Lattice gas on a chain with the infinite-range repulsion 216/r³, altered at short range

Each site of an infinite chain holds at most one classical particle, and every pair at distance r costs V(r) = 216/r³, except that V(3) = 2. Bound the least energy per site, E₀, over all configurations of density θ = 2/5, 5/11, 5/9 or 3/4.

Bounds, including those on the terms of a sum, are rounded outwards (lower ones down, upper ones up) after allowing for numerical error, so even a round value can move by one in the last place. Gaps come from the printed bounds.

Number the particles along the chain. The distance from one to its k-th successor is an integer with mean k/θ. If a potential U is convex, Jensen's inequality says that it costs least when that distance takes only the two nearest integers. Summing over k gives Hubbard's lower bound.

Here V = 216, 27, 2, 27/8, 1.728, 1, … is not convex, as its second difference is −3.022 at r = 4. The greatest convex U below V differs from it in U(4) = 1137/686, U(5) = 451/343 and U(6) = 667/686.

Another bound treats distances below R exactly, by a linear program over the frequencies of R-site windows. The positive tail can be dropped, or kept as a convex potential by extending it linearly inwards. For R = 4 the extension is 8.316, 6.669 and 5.022 at r = 1, 2 and 3, which leaves 207.684, 20.331 and −3.022 for the windows. Hubbard's bound on the convex part is then added to theirs.

At θ = 2/5, k = 1 to 2 cost at least (U(2) + U(3))/2 = 14.5 and U(5) ≥ 1.31486 per particle. Each further 2 in k adds 5 to the distances, and all those terms add at least 1.08040. The sum, times θ, gives E₀ ≥ 6.7581. The most even pattern, 10100 repeated, has E ≤ 6.9234. No period of up to 18 sites does better. So Hubbard's bound leaves a gap of 2.4% of that energy. The table gives the lower bounds from windows, with their gaps.

R | tail dropped | tail kept
4 | 5.8000 (16%) | 6.9233 (0.0014%)
6 | 6.4749 (6.5%) | 6.9233 (0.0014%)
8 | 6.6171 (4.4%) | 6.9233 (0.0014%)
10 | 6.7015 (3.2%) | 6.9233 (0.0014%)

So 6.9233 ≤ E₀ ≤ 6.9234, which meet to within rounding.

At θ = 5/11, k = 1 to 5 cost at least (4U(2) + U(3))/5 = 22, (3U(4) + 2U(5))/5 ≥ 1.5204, (2U(6) + 3U(7))/5 ≥ 0.7667, (U(8) + 4U(9))/5 ≥ 0.3214 and U(11) ≥ 0.1622 per particle. Each further 5 in k adds 11 to the distances, and all those terms add at least 0.3337. The sum, times θ, gives E₀ ≥ 11.411. The most even pattern, 10101010100 repeated, has E ≤ 11.960. No period of up to 18 sites does better. So Hubbard's bound leaves a gap of 4.6%.

R | tail dropped | tail kept
4 | 10.000 (16%) | 11.959 (0.0084%)
6 | 11.227 (6.1%) | 11.959 (0.0084%)
8 | 11.564 (3.3%) | 11.959 (0.0084%)
10 | 11.718 (2.0%) | 11.959 (0.0084%)

So 11.959 ≤ E₀ ≤ 11.960, which meet to within rounding.

At θ = 5/9, k = 1 to 5 cost at least (U(1) + 4U(2))/5 = 64.8, (2U(3) + 3U(4))/5 ≥ 1.7944, (3U(5) + 2U(6))/5 ≥ 1.1778, (4U(7) + U(8))/5 ≥ 0.5881 and U(9) ≥ 0.2962 per particle. Each further 5 in k adds 9 to the distances, and all those terms add at least 0.6107. The sum, times θ, gives E₀ ≥ 38.481. The most even pattern, 110101010 repeated, has E ≤ 39.199. No period of up to 18 sites does better. So Hubbard's bound leaves a gap of 1.8%.

R | tail dropped | tail kept
4 | 36.444 (7.0%) | 39.198 (0.0026%)
6 | 38.136 (2.7%) | 39.198 (0.0026%)
8 | 38.618 (1.5%) | 39.198 (0.0026%)
10 | 38.839 (0.92%) | 39.198 (0.0026%)

So 39.198 ≤ E₀ ≤ 39.199, which meet to within rounding.

At θ = 3/4, k = 1 to 3 cost at least (2U(1) + U(2))/3 = 153, (U(2) + 2U(3))/3 ≥ 10.333 and U(4) ≥ 1.657 per particle. Each further 3 in k adds 4 to the distances, and all those terms add at least 3.446. The sum, times θ, gives E₀ ≥ 126.32. The most even pattern, 1110 repeated, has E ≤ 127.84. Repeating 111110110110 does better, with E ≤ 127.44. So Hubbard's bound leaves a gap of 0.88%.

R | tail dropped | tail kept
4 | 122.50 (3.9%) | 127.08 (0.28%)
6 | 125.38 (1.6%) | 127.40 (0.031%)
8 | 126.33 (0.87%) | 127.43 (0.0078%)
10 | 126.77 (0.53%) | 127.43 (0.0078%)

So 127.43 ≤ E₀ ≤ 127.44, which meet to within rounding.

The linear programs took 0.6 s.